Ground-state bootstrap of three coupled Kerr oscillators with one-photon driving

Bosonic modes a, b and c have, with no cut-off on the number of quanta,
  H = a†²a² + 2(a† + a) + b†²b² + 2(b† + b) + c†²c² + 2(c† + c) − 0.5(a†b + b†a) − 0.5(b†c + c†b).
Bound its lowest eigenvalue E₀ on both sides.

Bounds, including derived ones, are rounded outwards (lower ones down, upper ones up). Widths and growth factors come from the printed numbers, and keep two significant digits.

Means are taken in a ground state, averaged over (a, c) → (c, a) and complex conjugation, so they are real. The equations of motion are
  [a, H] = 2a†a² − 0.5b + 2
  [b, H] = 2b†b² − 0.5a − 0.5c + 2
  [c, H] = 2c†c² − 0.5b + 2
Stationarity, ⟨[O, H]⟩ = 0, gives
  O = a: 2⟨a†a²⟩ − 0.5⟨b⟩ + 2 = 0
  O = b: 2⟨b†b²⟩ − 0.5⟨a⟩ − 0.5⟨c⟩ + 2 = 0
  O = a²: 4⟨a†a³⟩ + 2⟨a²⟩ − ⟨ab⟩ + 4⟨a⟩ = 0
  O = a†b: −2⟨a†b†a²⟩ + 2⟨b†²ab⟩ − 0.5⟨a†a⟩ − 0.5⟨c†a⟩ + 0.5⟨b†b⟩ + 2⟨a⟩ − 2⟨b⟩ = 0
  O = ab: 2⟨a†a²b⟩ + 2⟨b†ab²⟩ − 0.5⟨a²⟩ − 0.5⟨ac⟩ − 0.5⟨b²⟩ + 2⟨a⟩ + 2⟨b⟩ = 0
No operator lowers the ground energy, so ⟨O†[H, O]⟩ ≥ 0:
  O = a: −2⟨a†²a²⟩ + 0.5⟨b†a⟩ − 2⟨a⟩ ≥ 0
  O = a†: 2⟨a†²a²⟩ + 4⟨a†a⟩ − 0.5⟨b†a⟩ + 2⟨a⟩ ≥ 0
  O = b: −2⟨b†²b²⟩ + 0.5⟨b†a⟩ + 0.5⟨c†b⟩ − 2⟨b⟩ ≥ 0
  O = b†: 2⟨b†²b²⟩ − 0.5⟨b†a⟩ + 4⟨b†b⟩ − 0.5⟨c†b⟩ + 2⟨b⟩ ≥ 0
  O = a†a: 0.5⟨b†a⟩ − 2⟨a⟩ ≥ 0
  O = a†b: 2⟨a†²b†a²b⟩ − 2⟨a†b†²ab²⟩ + 0.5⟨a†b†a²⟩ + 4⟨a†b†ab⟩ + 0.5⟨a†c†ab⟩ − 0.5⟨b†²ab⟩ − 2⟨b†²b²⟩ − 2⟨a†ab⟩ + 2⟨b†ab⟩ + 0.5⟨b†a⟩ + 0.5⟨c†b⟩ − 2⟨b⟩ ≥ 0

By themselves, squares O†O with O above degree 2 add nothing, since their leading terms can't cancel. They count in the rows that impose both ⟨O†O⟩ ≥ 0 and ⟨O†[H, O]⟩ ≥ 0. The table has the least and greatest ⟨H⟩ that the constraints allow, for all O up to a degree, from exactly checked semidefinite duals. The width between them is relative to 1.11, the best upper bound's gain over the best coherent state, whose energy is about −11.255.

constraints | free moments | lower | upper | width | seconds
squares only | 64 | −12.3680 | none | — | 0.09
both, degree 2 | 110 | −12.3680 | −12.078 | 0.26 | 0.4
both, degree 3 | 410 | −12.3663454 | −12.3663405 | 4.4×10⁻⁶ | 34

A trial state with 18 oscillator states a mode gives E₀ ≤ −12.3663442. With constraints left out at degree 3, each bound's distance from the opposite end of the best interval, [−12.3663454, −12.3663442], grows by the factor in brackets:

restriction | lower | upper
O above degree 2 only annihilates | −12.3674 (×880) | −12.355 (×2300)
O above degree 2 has at most one creation operator | −12.36682 (×400) | −12.3634 (×600)
no O above degree 2 mixes modes | −12.366409 (×54) | −12.36567 (×140)
⟨O†[H, O]⟩ ≥ 0 only to degree 2, stationarity kept | −12.366424 (×67) | −12.3644 (×400)
⟨O†O⟩ only to degree 2 | −12.36733 (×820) | −12.3565 (×2000)

With ⟨H⟩ at most the trial state's energy, the constraints bound other means, beside uncertified values.

mean of | certified at degree 3 | an optimum with squares only
a†a | [1.38433, 1.38434] | 1.39
b†b | [1.54093, 1.54094] | 1.54
a†²a² | [1.28013, 1.28014] | 1.28
a† + a | [−2.26166, −2.26165] | −2.26
a†² + a² | [1.99268, 1.99269] | 1.99
a†b + b†a | [2.75785, 2.75786] | 2.76
a†b† + ab | [2.62646, 2.62648] | 2.63
a†b†ab | [2.07249, 2.07251] | 2.07

The best coherent state, rounded to a = −1.1, b = −1.2 and c = −1.1, gives E₀ ≤ −11.238. The ratio ⟨a†²a²⟩/⟨a†a⟩² is in [0.6679, 0.6681], so the number distribution is narrower than Poisson's. The variance of a + a† is in [0.6462, 0.6464], below the vacuum's 1. The covariance of a†a and b†b is negative, in [−0.06070, −0.06064].